A sum of squares for a compass model in a field on an infinite zigzag ladder

Each site has a spin ½ with Pauli matrices X, Y, Z, and a string is a product of these. H is the sum of h over all shifts of the site numbers by multiples of 2. Enclose the ground-state energy per cell, e₀, for
  (a) h = X₁X₂ + 3Z₁Z₃ + 3Y₂Y₃ + Z₂Z₄ − Z₁ − 2Z₂
  (b) h = −3Y₁Y₂ − 3Z₁Z₃ − 4X₂X₃ − 3Z₂Z₄ − X₁ − X₂

Bounds are rounded outwards (lower ones down, upper ones up). Unless stated otherwise, percentages come from the rounded numbers as printed.

(a) Giving each term its own lowest eigenvalue, e₀ ≥ −11. The aim is to write the energy as a constant plus squares A†A, whose means cannot be negative. H is unchanged by shifts. Average the ground state over them, and write ≃ between operators that then have equal means. In A†A, two strings with real coefficients leave a cross term only if they commute, and a relative factor i reverses that. Take
  A₁ = 8 + 10Y₂Y₃ + X₃X₄ + 4Z₃Z₅ − Z₃ + 4iZ₁Y₂X₃ − 2iX₁Z₂Y₃
    A₁†A₁ = 202 + 160Y₂Y₃ + 16X₃X₄ + 64Z₃Z₅ − 16Z₃ + 80Z₁Z₃ + 40X₁X₂ + 4X₁Z₂Z₃X₄ − 8Z₅ − 32Z₁Y₂Y₃Z₅ − 16X₁Z₂X₃Z₅ + 8Z₁Y₂Y₃ + 4X₁Z₂X₃ ≃ 202 + 160Y₂Y₃ + 56X₁X₂ + 144Z₁Z₃ − 24Z₁ + 4X₁Z₂Z₃X₄ − 32Z₁Y₂Y₃Z₅ − 16X₁Z₂X₃Z₅ + 8Z₁Y₂Y₃ + 4X₁Z₂X₃
  A₂ = 1 + Z₂Z₄ − Z₂ − Z₄
    A₂² = 4 + 4Z₂Z₄ − 4Z₂ − 4Z₄ ≃ 4 + 4Z₂Z₄ − 8Z₂
  A₃ = 6 + 2X₃X₄ + 8Z₃Z₅ − 2Z₃ − 2iZ₁Y₂X₃ + iX₁Z₂Y₃ − 5iZ₃Y₄X₅
    A₃†A₃ = 138 + 24X₃X₄ + 96Z₃Z₅ − 24Z₃ − 4X₁Z₂Z₃X₄ − 32Z₅ + 32Z₁Y₂Y₃Z₅ + 16X₁Z₂X₃Z₅ + 80Y₄Y₅ − 8Z₁Y₂Y₃ − 4X₁Z₂X₃ ≃ 138 + 24X₁X₂ + 96Z₁Z₃ − 56Z₁ − 4X₁Z₂Z₃X₄ + 32Z₁Y₂Y₃Z₅ + 16X₁Z₂X₃Z₅ + 80Y₂Y₃ − 8Z₁Y₂Y₃ − 4X₁Z₂X₃
Let W = A₁†A₁ + 20A₂² + A₃†A₃, and compare it with the energy term by term:
operator | coefficient in W | in 80h
X₁X₂ | 56 + 24 = 80 | 80
Z₁Z₃ | 144 + 96 = 240 | 240
Y₂Y₃ | 160 + 80 = 240 | 240
Z₂Z₄ | 20·4 = 80 | 80
Z₁ | −24 − 56 = −80 | −80
Z₂ | 20·(−8) = −160 | −160
X₁Z₂Z₃X₄ | 4 − 4 = 0 | 0
Z₁Y₂Y₃Z₅ | −32 + 32 = 0 | 0
X₁Z₂X₃Z₅ | −16 + 16 = 0 | 0
Z₁Y₂Y₃ | 8 − 8 = 0 | 0
X₁Z₂X₃ | 4 − 4 = 0 | 0
1 | 202 + 20·4 + 138 = 420 | 0
So 80h ≃ W − 420. As ⟨W⟩ ≥ 0, e₀ ≥ −21/4 = −5.25.

For an upper bound, start from the uniform mixture with Z₂ = 1, Z₁Z₃ = −1, repeated every two sites. With c = cos θ and s = sin θ, U = exp(iθG/2) has U†PU = cP + i·sPG if P anticommutes with G. Apply U, with all its repeats, for
  G = X₂Y₃, c₁ = 15/17, s₁ = −8/17
Only products of the fixed strings have nonzero means in the starting state, so ⟨X₁X₂⟩ = ⟨Z₁⟩ = 0, ⟨Z₁Z₃⟩ = −c₁² = −225/289, ⟨Y₂Y₃⟩ = s₁ = −8/17, ⟨Z₂Z₄⟩ = c₁² = 225/289, ⟨Z₂⟩ = c₁ = 15/17. This gives ⟨h⟩ = 3·(−225/289) + 3·(−8/17) + 225/289 − 2·(15/17) = −1368/289 ≤ −4.7335.

Hence −5.25 ≤ e₀ ≤ −4.7335, a gap of 11% of the trial energy's depth below the spectrum's mean (at 0). A ring of 12 sites gives −4.835 (uncertified). Of the unrounded lower bound's slack in that ring, in shares rounded to add up, the squares in turn hold 56%, 8%, 36%.

(b) Term by term, e₀ ≥ −15. Average as before. Take
  A₁ = 6 − 3Z₁Z₃ − 3X₂X₃ − 2Y₃Y₄ − 2Z₃Z₅ − 2X₃
    A₁² = 66 − 36Z₁Z₃ − 36X₂X₃ − 24Y₃Y₄ − 24Z₃Z₅ − 24X₃ + 12Z₁Z₅ + 12X₂ ≃ 66 − 60Z₁Z₃ − 36X₂X₃ − 24Y₁Y₂ − 24X₁ + 12Z₁Z₅ + 12X₂
  A₂ = 5 − 2Z₂Z₄ − 2Y₃Y₄ − 2X₄X₅ − 2Z₄Z₆ − 2X₄
    A₂² = 45 − 20Z₂Z₄ − 20Y₃Y₄ − 20X₄X₅ − 20Z₄Z₆ − 20X₄ + 8Z₂Z₆ + 8X₅ ≃ 45 − 40Z₂Z₄ − 20Y₁Y₂ − 20X₂X₃ − 20X₂ + 8Z₂Z₆ + 8X₁
  A₃ = 6Z₂ − 3Z₄ − 2Z₆ − 2iY₂ + iY₁X₂ − 3iY₂X₃
    A₃†A₃ = 63 − 36Z₂Z₄ − 24Z₂Z₆ − 24X₂ − 12Y₁Y₂ − 36X₂X₃ + 12Z₄Z₆ + 12X₃ ≃ 63 − 24Z₂Z₄ − 24Z₂Z₆ − 24X₂ − 12Y₁Y₂ − 36X₂X₃ + 12X₁
  A₄ = 2Z₁ + 3Z₃ − 6Z₅ + 3iY₅ + 2iX₄Y₅ − 2iX₅Y₆
    A₄†A₄ = 66 + 12Z₁Z₃ − 24Z₁Z₅ − 36Z₃Z₅ − 36X₅ − 24X₄X₅ − 24Y₅Y₆ + 12X₄ ≃ 66 − 24Z₁Z₃ − 24Z₁Z₅ − 36X₁ − 24X₂X₃ − 24Y₁Y₂ + 12X₂
Let W = 2A₁² + 3A₂² + A₃†A₃ + A₄†A₄:
operator | in W | in 48h
Y₁Y₂ | 2·(−24) + 3·(−20) − 12 − 24 = −144 | −144
Z₁Z₃ | 2·(−60) − 24 = −144 | −144
X₂X₃ | 2·(−36) + 3·(−20) − 36 − 24 = −192 | −192
Z₂Z₄ | 3·(−40) − 24 = −144 | −144
X₁ | 2·(−24) + 3·8 + 12 − 36 = −48 | −48
X₂ | 2·12 + 3·(−20) − 24 + 12 = −48 | −48
Z₁Z₅ | 2·12 − 24 = 0 | 0
Z₂Z₆ | 3·8 − 24 = 0 | 0
1 | 2·66 + 3·45 + 63 + 66 = 396 | 0
So 48h ≃ W − 396. Thus e₀ ≥ −33/4 = −8.25.

For an upper bound, take the state (unnormalized, with Z = 1 on ↑), repeated every two sites:
  |↑↑⟩ + |↑↓⟩ + 6|↓↑⟩ + |↓↓⟩ on sites 2 and 3, with ⟨X₂⟩ = ⟨X₃⟩ = ⟨X₂X₃⟩ = 14/39, ⟨Y₂⟩ = ⟨Y₃⟩ = 0, ⟨Z₂⟩ = −35/39, ⟨Z₃⟩ = 35/39
A term's mean is the product of its parts' means in the blocks. This gives ⟨h⟩ = −3·(35/39)·(35/39) − 4·(14/39) − 3·(−35/39)·(−35/39) − 14/39 − 14/39 = −3542/507 ≤ −6.9861.

Hence −8.25 ≤ e₀ ≤ −6.9861, a gap of 18% of the trial energy's depth below the spectrum's mean (at 0). A ring of 12 sites gives −7.599. The squares hold 27%, 25%, 25%, 23%.